Bounds on the magnetization of the infinite-U Hubbard model on the diamond chain with flux π at n = 4/9

Spin-½ electrons move on an infinite one-dimensional lattice with sites A, B and C in each cell, and the operators c are projected so that no site is doubly occupied. Each cell's bonds, with the far end's cell offset in brackets, are A–B, A–C, B–A(1), with t = 1; C–A(1), with t = −1. Coordination numbers are 4 for A, and 2 for B and C.

  H = −Σ_bonds t T_ij,

with T_ij = Σ_σ (c†_iσ c_jσ + h.c.) and n_i = n_i↑ + n_i↓. There are n = 4/9 electrons per site, or 4/3 per cell. Let m be twice the total Sᶻ per site, and e(m) the lowest energy per site at that m. How large can m be in a ground state, with and without a field term −b m?

Bounds are rounded outwards (lower ones down, upper ones up), the lines' intercepts down and trial values Φ up. Percentages come from the printed numbers, and the percentage of saturation is rounded up.

Lower bounds come from Anderson's argument. In a symmetry-averaged state equivalent terms have equal means, so one cell of H − μ Σ n_i − 2bSᶻ has the same mean as any cluster operator h with the same total coefficient for each type of term. That mean is at least the lowest level of h over all particle numbers. The equivalent sites are B ~ C. Symmetries may change signs of c, so within a type a hopping on a bond of opposite t counts with a minus sign. The coefficients are optimized on the sites A0 B0 C0 A1 B1, and then on A0 B0 C0 A1 B1 C1 A2 B2 C2, in 4 s a point. Sites are named by position, so B1 is site B of cell 1. Upper bounds are from matrix-product states of bond dimension up to 56. The gap between the two is given relative to the energy 0.6935 that the lowest trial state gains over uncorrelated sites, filled at random. These have energy 0.

At m = 1/9, with sites numbered from 1 as listed, the coefficients on five sites, at μ = −0.36 and b = 0, round to
  h = −0.31 T_12 − 0.31 T_13 − 1.17 T_24 + 1.17 T_34 − 1.04 T_45 + 0.27 n_1 + 0.09 n_4 + 0.39 n_2 + 0.39 n_3 − 0.06 n_5 − 0.01 Sᶻ_1 + 0.01 Sᶻ_4.
With 0, 1, 2, … electrons the lowest levels are about 0.00, −1.79, −1.903, −1.906, −1.10, 1.07. The proved minimum gives e ≥ [−1.9062 − 0.36 × 4/3]/3 = −0.7954. A separate certificate, not shown, has less rounded coefficients, and its own minimum over all particle numbers gives −0.7945.

At m = 1/3, the coefficients on five sites, at μ = −0.27 and b = 0.07, round to
  h = −0.21 T_12 − 0.22 T_13 − 1.22 T_24 + 1.22 T_34 − 1.13 T_45 + 0.14 n_1 + 0.13 n_4 + 0.29 n_2 + 0.3 n_3 − 0.05 n_5 + 0.04 Sᶻ_1 − 0.18 Sᶻ_4 − 0.08 Sᶻ_2 − 0.08 Sᶻ_3 − 0.12 Sᶻ_5.
The levels are about 0.00, −1.98, −2.078, −2.078, −1.61, 0.56. The proved minimum gives e ≥ [−2.0778 − 0.27 × 4/3 + 0.07]/3 ≥ −0.7893. A separate certificate with less rounded coefficients gives −0.7891.

The table's other lower bounds, including all those on 9 sites, come from separate certificates that are not shown. Unless stated otherwise, what follows uses the better lower bound in each row. Full polarization is m = 4/9. Each certificate holds at every m, as a line of slope b below e(m).
m | lower bound, 5 sites | lower bound, 9 sites | upper bound | gap | the better bound's line
0 | −0.7944 | −0.7184 | −0.6935 | 3.6% | −0.7184
1/9 | −0.7945 | −0.7169 | −0.6927 | 3.5% | −0.7195 + 0.023m
2/9 | −0.7944 | −0.7118 | −0.6898 | 3.2% | −0.7345 + 0.102m
1/3 | −0.7891 | −0.6918 | −0.6792 | 1.8% | −0.7648 + 0.219m
4/9 | −0.7699 | −0.6667 | −0.6666 | 0.014% | –
At full polarization any large enough b will do, so no line is listed.

Without a field, no line may lie above a trial energy at the ground state's m. Here the state with m = 0 reaches −0.6935, so m ≤ (−0.6935 + 0.7648)/0.219 ≤ 0.33. That is 75% of saturation at most. By convexity and spin reversal e(0) is the minimum, so full polarization costs at least −0.6667 + 0.6935 = 0.0268 and at most −0.6666 + 0.7184 = 0.0518 per site. To beat the state with m = 1/3, saturation needs b ≥ (−0.6667 + 0.6792)/(1/9) ≥ 0.112.

In a field, m minimizes e − bm. A line a + sm and a trial value Φ of e − bm then require a + (s − b)m ≤ Φ.
  At b = 0.04 the state with m = 2/9 reaches −0.6986, so m ≤ (−0.6986 + 0.7648)/(0.219 − 0.04) ≤ 0.37.
  At b = 0.08 the state with m = 2/9 reaches −0.7075, so m ≤ (−0.7075 + 0.7648)/(0.219 − 0.08) ≤ 0.42.
  At b = 0.14 the state with m = 4/9 reaches −0.7288, so m ≥ (−0.7288 + 0.7195)/(0.023 − 0.14) ≥ 0.07.
  At b = 0.18 the state with m = 4/9 reaches −0.7466, so m ≥ (−0.7466 + 0.7195)/(0.023 − 0.18) ≥ 0.17.

Convexity also brackets the field that holds a given m between chords (lower limits under 0.01 are left out):
  m = 1/9: b ≤ (−0.6666 + 0.7169)/(1/3) ≤ 0.16
  m = 2/9: b ≤ (−0.6666 + 0.7118)/(2/9) ≤ 0.21
  m = 1/3: b ≤ (−0.6666 + 0.6918)/(1/9) ≤ 0.23